Replacing the long-range repulsion in an 11-dot piece of the triangular lattice by a short-range lower bound

The dots, with one orbital each, lie on a triangular grid:

   1       2
 3   4   5   6
   7   8   9
    10  11

The 20 nearest-neighbour bonds are 3–4–5–6, 7–8–9, 10–11, 1–3, 1–4, 2–5, 2–6, 3–7, 4–7, 4–8, 5–8, 5–9, 6–9, 7–10, 8–10, 8–11 and 9–11. The Hamiltonian is H = −t Σ hᵢⱼ + U Σ nᵢ↑nᵢ↓ + Σ Vᵢⱼnᵢnⱼ, where hᵢⱼ = Σσ (c†ᵢσ cⱼσ + h.c.) hops along a bond. Here t = 1 and U = 8, so energies are in units of t. The last sum has each pair of dots once. At r spacings apart, Vᵢⱼ is 2/r rounded to 0.01.

E₀ is the lowest energy of this finite extended Hubbard model with three electrons. How much of the repulsion can a short-range model keep, while staying below it as an operator?

Bounds are rounded outwards (lower ones down, upper ones up), and the uniform repulsion W is rounded down. Errors come from the printed numbers.

Up to one-body terms the repulsion is ½Σᵢⱼ Vᵢⱼnᵢnⱼ, with Vᵢᵢ = U. Its rows for inequivalent dots are:
dot 1: 8.00, 1.00, 2.00, 2.00, 1.15, 0.76, 1.15, 1.00, 0.76, 0.76, 0.67
dot 3: 2.00, 0.76, 8.00, 2.00, 1.00, 0.67, 2.00, 1.15, 0.76, 1.00, 0.76
dot 4: 2.00, 1.15, 2.00, 8.00, 2.00, 1.00, 2.00, 2.00, 1.15, 1.15, 1.00
dot 7: 1.15, 0.76, 2.00, 2.00, 1.15, 0.76, 8.00, 2.00, 1.00, 2.00, 1.15
dot 8: 1.00, 1.00, 1.15, 2.00, 2.00, 1.15, 2.00, 8.00, 2.00, 2.00, 2.00
dot 10: 0.76, 0.67, 1.00, 1.15, 1.00, 0.76, 2.00, 2.00, 1.15, 8.00, 2.00

Put xᵢ = nᵢ − ρᵢ, with ρ = (0.22, 0.22, 0.33, 0.29, 0.29, 0.33, 0.28, 0.34, 0.28, 0.21, 0.21) rounded from the symmetry-averaged density of H's numerical ground state, so that Σxᵢ = 0; all eigenvalues below are on such neutral vectors. If V − W is positive semidefinite on them, dropping ½x·(V − W)x can only lower the energy. This is Onsager's argument, and it leaves the repulsion W and a one-body potential. The simpler model's ground state, tried in the full H, also gives an upper bound. A uniform on-site W can be as large as V's least eigenvalue, 5.197, whose charge pattern is (0.21, −0.21, −0.10, −0.44, 0.44, 0.10, 0.38, 0.00, −0.38, −0.32, 0.32). With W = 5.19, the dropped term's mean in H's numerical ground state is spread over V's eigenvectors as follows.

eigenvalue v | ⟨x²⟩ along it | ½(v − 5.19)⟨x²⟩
5.197 | 0.2568 | 0.001
5.327 | 0.2992 | 0.020
5.505 | 0.2743 | 0.043
5.519 | 0.2643 | 0.043
5.850 | 0.2475 | 0.082
6.375 | 0.2488 | 0.147
6.888 | 0.2280 | 0.194
6.903 | 0.2152 | 0.184
9.214 | 0.1321 | 0.266
9.874 | 0.0901 | 0.211

A small semidefinite program then chooses, for each of two ranges, a W that is positive semidefinite on neutral vectors and makes that mean nearly least, and V − W ⪰ 0 is checked exactly after rounding. The table has one entry of each symmetry class where some W isn't 0.

dot or pair | V | W on-site | W up to one bond
1 | 8.00 | 5.39 | 6.74
3 | 8.00 | 5.84 | 6.83
4 | 8.00 | 5.28 | 6.56
7 | 8.00 | 4.67 | 6.38
8 | 8.00 | 5.30 | 6.39
10 | 8.00 | 5.38 | 6.67
1–3 | 2.00 | 0 | 0.93
1–4 | 2.00 | 0 | 0.74
3–4 | 2.00 | 0 | 0.78
3–7 | 2.00 | 0 | 0.73
4–5 | 2.00 | 0 | 0.69
4–7 | 2.00 | 0 | 0.66
4–8 | 2.00 | 0 | 0.67
7–8 | 2.00 | 0 | 0.57
7–10 | 2.00 | 0 | 0.68
8–10 | 2.00 | 0 | 0.61
10–11 | 2.00 | 0 | 0.87

Each interacting model's energy is certified by Cholesky factorization in every spin sector, in about 0.03 s. The best determinant found gives −5.491, which is 0.380 above the last row's upper bound. Errors are measured from that bound, as shares of this correlation energy.

W | largest eigenvalue of V − W | dropped term's mean in H's state | Σ⟨nᵢ↑nᵢ↓⟩ in the simpler model | E₀ ≥ | E₀ ≤ | lower bound's error
none (Hartree) | 9.87 | 7.047 | 0.17 | −13.333 | −5.187 | 1964%
uniform on-site | 4.68 | 1.191 | 0.06 | −7.128 | −5.796 | 331%
on-site | 4.56 | 1.056 | 0.07 | −6.999 | −5.791 | 297%
up to one bond | 1.47 | 0.215 | 0.05 | −6.093 | −5.865 | 58%
all of V | 0.00 | 0.000 | 0.05 | −5.872 | −5.871 | –

Cutting V off in the fluctuations x, while keeping the one-body potential, isn't safe. Taking U alone or U and the bonds' Vᵢⱼ as W leaves least eigenvalues of −2.80 and −2.95 in V − W, and gives energies of about −3.943 and −5.643, both above E₀.